The transverse-field Ising model on a tube of 3 stacked triangles, at Γ = 0.5

With Pauli matrices on 9 sites, H = C − Γ Σ Xᵢ and C = Σ J ZᵢZⱼ over 15 bonds:
J = 1 on 1–2, 1–3, 1–4, 2–3, 2–5, 3–6, 4–5, 4–6, 4–7, 5–6, 5–8, 6–9, 7–8, 7–9, 8–9
Bound the lowest energy E₀.

Bounds are rounded outwards (lower ones down, upper ones up), and the values g(b) are rounded down before they are summed. Errors come from the printed bounds.

C is least, −9, in 6 configurations, such as {1,5,6,7} down, which frustrates 2–3, 5–6, 8–9. So −9 − 9×0.5 = −13.5 ≤ E₀ ≤ −9. Give each site half of its bonds' energy, of size at most ½Σ|J|. Xᵢ anticommutes with that, so E₀ ≥ −6×√(0.5² + 1.5²) − 3×√(0.5² + 2²) ≥ −15.672. That ignores frustration. Sharing out only 0.2C, and bounding the rest by C's minimum, E₀ ≥ −0.8×9 − 6×√(0.5² + 0.3²) − 3×√(0.5² + 0.4²) ≥ −12.620.

No off-diagonal element is positive, so E₀ ≥ min Hψ/ψ over configurations, for any ψ > 0 (Barta). Take ψ = r^(C/2) with r = 0.6. If flipping site i raises C by 2bᵢ, then Hψ/ψ = Σ g(bᵢ) with g(b) = −b/2 − 0.5×0.6ᵇ, which is at least −2.065 at b = 4, −1.608 at 3, −1.18 at 2, −0.8 at 1, −0.5 at 0, −0.334 at −1, −0.389 at −2, −0.815 at −3, −1.859 at −4. The worst configuration at each value of C:
C | configurations | down spins of the worst | Hψ/ψ
−9 | 6 | {1,5,6,7} | g(4) + 2g(3) + 2g(2) + 4g(1) ≥ −10.841
−7 | 24 | {1,3,5,7} | g(4) + 2g(3) + g(2) + 3g(1) + g(0) + g(−1) ≥ −9.695
−5 | 48 | {1,5,7} | g(4) + 2g(3) + g(2) + 2g(1) + 2g(−1) + g(−2) ≥ −9.118
−3 | 72 | {3,4,5} | g(3) + 3g(2) + 2g(1) + 2g(−1) + g(−3) ≥ −8.231
−1 | 102 | {2,3,4} | g(4) + g(3) + 2g(1) + 2g(0) + g(−1) + 2g(−3) ≥ −8.237
1 | 120 | {2,4} | g(4) + g(3) + g(1) + g(0) + 2g(−1) + g(−2) + 2g(−3) ≥ −7.66
3 | 80 | {1,7} | 2g(3) + g(0) + 4g(−1) + 2g(−4) ≥ −8.77
5 | 24 | {1,2,3,4} | g(2) + 2g(0) + 3g(−1) + 3g(−3) ≥ −5.627
7 | 18 | {1,2} | 3g(1) + 2g(−2) + 3g(−3) + g(−4) ≥ −7.482
9 | 16 | {1} | g(3) + 2g(−1) + g(−2) + 3g(−3) + 2g(−4) ≥ −8.828
15 | 2 | {} | 6g(−3) + 3g(−4) ≥ −10.467
So Barta's bound is E₀ ≥ −10.841.

The eigenvector certifies −9.90750 ≤ E₀ ≤ −9.90749. It has mean X ≈ 0.41, and weight ≈ 0.67 on the 6 minima of C. Optimized Barta and Rayleigh bounds, with sizes counted after symmetry, and errors from that upper end relative to the 0.90749 that it gains below −9:
  log ψ ∝ C (1 parameter): −10.830 (102%) and −9.761 (16%)
  a weight per bond (3 parameters): −10.393 (54%) and −9.818 (9.9%)
  + ZᵢZⱼ at distance 2 (5 parameters): −9.968 (6.7%) and −9.8977 (1.1%)
  + all ZᵢZⱼ (6 parameters): −9.951 (4.8%) and −9.9000 (0.83%)
  + any function of each bᵢ (9 parameters): −9.926 (2.0%) and −9.9037 (0.42%)
Minimizing ⟨H⟩ subject only to ⟨O†O⟩ ≥ 0 needs no enumeration. It gives −11.181 (140%; 20 moments) with O spanned by 1 and single Paulis, −10.273 (40%; 41 moments) with bond ZZ too and −9.931 (2.6%; 218 moments, 0.2 s) with all bond strings.

The two simple lower bounds at other fields, each retuned, with wC shared out among the sites and the rest bounded by C's minimum:
Γ | w | anticommutation ≥ | r | Barta ≥ | E₀ ≤
0.25 | 0.1 | −10.81 | 0.5 | −9.71 | −9.21
1 | 0.45 | −16.23 | 0.709 | −13.81 | −12.42
3 | 1 | −30.95 | 0.8625 | −29.33 | −28.19
10 | 1 | −91.27 | 0.9527 | −90.81 | −90.36